Ground-state bootstrap of a soft mode with two components

On the whole of ℝ², with ħ = 1, H = ½(p_x² + p_y²) + V and
  V = 0.25(x² + y²) + 0.5(x² + y²)² + x²y² + 0.25(x² + y²)³ − 2x + 0.5x².
Bound the ground energy E₀ on both sides.

Bounds, including derived ones, are rounded outwards (lower ones down, upper ones up). Widths and growth factors come from the printed numbers, and keep two significant digits.

Expanded, V = 0.25x⁶ + 0.75x⁴y² + 0.75x²y⁴ + 0.25y⁶ + 0.5x⁴ + 2x²y² + 0.5y⁴ + 0.75x² + 0.25y² − 2x. The ground state is invariant under y → −y. The partial derivatives of V are
  V_x = 1.5x⁵ + 3x³y² + 1.5xy⁴ + 2x³ + 4xy² + 1.5x − 2
  V_y = 1.5x⁴y + 3x²y³ + 1.5y⁵ + 4x²y + 2y³ + 0.5y
Stationarity, ⟨[H, O]⟩ = 0, gives
  O = xp_x: ⟨p_x²⟩ = 1.5⟨x⁶⟩ + 3⟨x⁴y²⟩ + 1.5⟨x²y⁴⟩ + 2⟨x⁴⟩ + 4⟨x²y²⟩ + 1.5⟨x²⟩ − 2⟨x⟩
  O = yp_y: ⟨p_y²⟩ = 1.5⟨x⁴y²⟩ + 3⟨x²y⁴⟩ + 1.5⟨y⁶⟩ + 4⟨x²y²⟩ + 2⟨y⁴⟩ + 0.5⟨y²⟩
  O = p_x: 1.5⟨x⁵⟩ + 3⟨x³y²⟩ + 1.5⟨xy⁴⟩ + 2⟨x³⟩ + 4⟨xy²⟩ + 1.5⟨x⟩ − 2 = 0
So E₀ = ⟨ε⟩, with ε = x⁶ + 3x⁴y² + 3x²y⁴ + y⁶ + 1.5x⁴ + 6x²y² + 1.5y⁴ + 1.5x² + 0.5y² − 3x.

Every state has ⟨O†O⟩ ≥ 0, and the ground state also has ⟨O†[H, O]⟩ ≥ 0, as O cannot lower its energy. For O = ∂_x + W, with a polynomial W, these are ⟨P⟩ ≥ 0 and ⟨N⟩ ≥ 0, where
  P = xV_x + W² − W_x, N = ½V_xx − 2WV_x + 0.5|∇W|², and likewise in the other variables.

From below:
  O = ∂_x − 0.925 + 1.85x + 0.149x² + 0.086y² + 0.429x³ + 0.661xy²: P₁ = 1.684041x⁶ + 3.567138x⁴y² + 1.936921x²y⁴ + 0.127842x⁵ + 0.270766x³y² + 0.113692xy⁴ + 3.609501x⁴ + 6.471328x²y² + 0.007396y⁴ − 0.24235x³ − 0.90465xy² + 3.35985x² − 0.8201y² − 5.7205x − 0.994375
  O = ∂_y + 1.59y + 0.172xy + 0.633x²y + 0.456y³: P₂ = 1.900689x⁴y² + 3.577296x²y⁴ + 1.707936y⁶ + 0.217752x³y² + 0.156864xy⁴ + 6.042524x²y² + 3.45008y⁴ + 0.54696xy² − 0.633x² + 1.6601y² − 0.172x − 1.59
  ε − 0.499P₁ − 0.499P₂ = 0.159663541x⁶ + 0.271554327x⁴y² + 0.248405717x²y⁴ + 0.147739936y⁶ − 0.063793158x⁵ − 0.243770482x³y² − 0.135007444xy⁴ − 0.301140999x⁴ − 0.244412148x²y² − 0.225280524y⁴ + 0.12093265x³ + 0.17848731xy² + 0.13930185x² + 0.08084y² − 0.0596425x + 1.289603125
This equals 1.283 + Σ vᵀGv, where the positive pivots of G's Gaussian elimination show that it is a sum of squares:
  v = (xy², x³, y², x², x, 1), G = [0.063605717, 0.0817771635, −0.022003722, −0.0171, −0.0812, 0.0162; 0.0817771635, 0.159663541, −0.037785241, −0.031896579, −0.155, 0.0305; −0.022003722, −0.037785241, 0.010719476, 0.007493926, 0.037043655, −0.00748; −0.0171, −0.031896579, 0.007493926, 0.008859001, 0.029966325, −0.0061; −0.0812, −0.155, 0.037043655, 0.029966325, 0.15150185, −0.02982125; 0.0162, 0.0305, −0.00748, −0.0061, −0.02982125, 0.006603125], pivots ≈ 0.064, 0.055, 0.0015, 0.0024, 4.2×10⁻⁴, 6.8×10⁻⁴
  v = (y³, x²y, xy, y), G = [0.147739936, 0.0924, −0.0455, −0.118; 0.0924, 0.108, −0.067, −0.0751; −0.0455, −0.067, 0.0532, 0.036; −0.118, −0.0751, 0.036, 0.0958], pivots ≈ 0.15, 0.050, 0.0096, 0.0013
Hence E₀ ≥ 1.283.

Give weight 1 to x and y and weight 3 to each momentum. Both conditions, for all O up to a total weight, and stationarity, for products of two such O, form a semidefinite program in the moments. Its least and greatest ⟨H⟩ bound E₀, and its duals are checked exactly. The width between the bounds is relative to the zero-point energy, E₀ − min V ≈ 2.19.

constraints | free moments | lower | upper | width | seconds
⟨V⟩ with position moments only | 15 | −0.8831 | none | — | 0.02
weight 3, without ⟨O†[H, O]⟩ ≥ 0 | 14 | 1.285 | none | — | 0.03
weight 3 (12 operators) | 19 | 1.285 | 1.59 | 0.14 | 0.06
weight 4 (21 operators) | 34 | 1.3022 | 1.3100 | 0.0036 | 0.1
weight 5 (33 operators) | 52 | 1.308070 | 1.30827 | 9.1×10⁻⁵ | 0.3
weight 6 (51 operators) | 70 | 1.3081488 | 1.3081537 | 2.2×10⁻⁶ | 0.9
weight 7 (75 operators) | 97 | 1.30815152 | 1.30815153 | 4.6×10⁻⁹ | 3

Trial states give E₀ ≤ 1.329 (Hartree product) and E₀ ≤ 1.30815153 (44 oscillator states a variable). The bootstrap's upper bound passes the first at weight 4.

With constraints left out at weight 4, each bound's distance from the opposite end of the best interval, [1.30815152, 1.30815153], grows by the factor in brackets:

restriction | lower | upper
momenta appear in no product | 1.293 (×2.5) | 1.56 (×140)
no O above weight 3 mixes variables | 1.292 (×2.7) | 1.44 (×71)
⟨O†O⟩ only without momenta | 0.29 (×170) | 1.62 (×170)
⟨O†O⟩ only to weight 3 | 1.285 (×3.9) | 1.51 (×110)
no O of weight 4 acts on x | 1.285 (×3.9) | 1.55 (×130)

The same constraints bound other means. The further columns are uncertified.

mean of | certified at weight 4 | a loose optimum at weight 3, without ⟨O†[H, O]⟩ ≥ 0 | Hartree product state
x | [0.3693, 0.3729] | 0.37 | 0.36
x² | [0.3356, 0.3391] | 0.34 | 0.33
y² | [0.2293, 0.2332] | 0.23 | 0.23
x²y² | [0.0662, 0.0708] | 0.067 | 0.074
x⁴ | [0.2752, 0.2820] | 0.30 | 0.26
p_x² | [1.287, 1.299] | 1.27 | 1.30

O = y − 0.14xy − 0.04x²y − 0.03y³ has zero mean, ⟨O[H, O]⟩ ≤ 0.4242 and ⟨O²⟩ ≥ 0.1961, so E₁ − E₀ ≤ 2.164 (diagonalization gives 2.130). The variance of x is at least 0.196, so the dipole sum rule makes its polarizability at least 4 × 0.196² ≥ 0.153. The harmonic approximation min V + ½Σω, with min V ≈ −0.8830 and ω ≈ 1.684, 2.505, gives 1.2115, which is provably too low.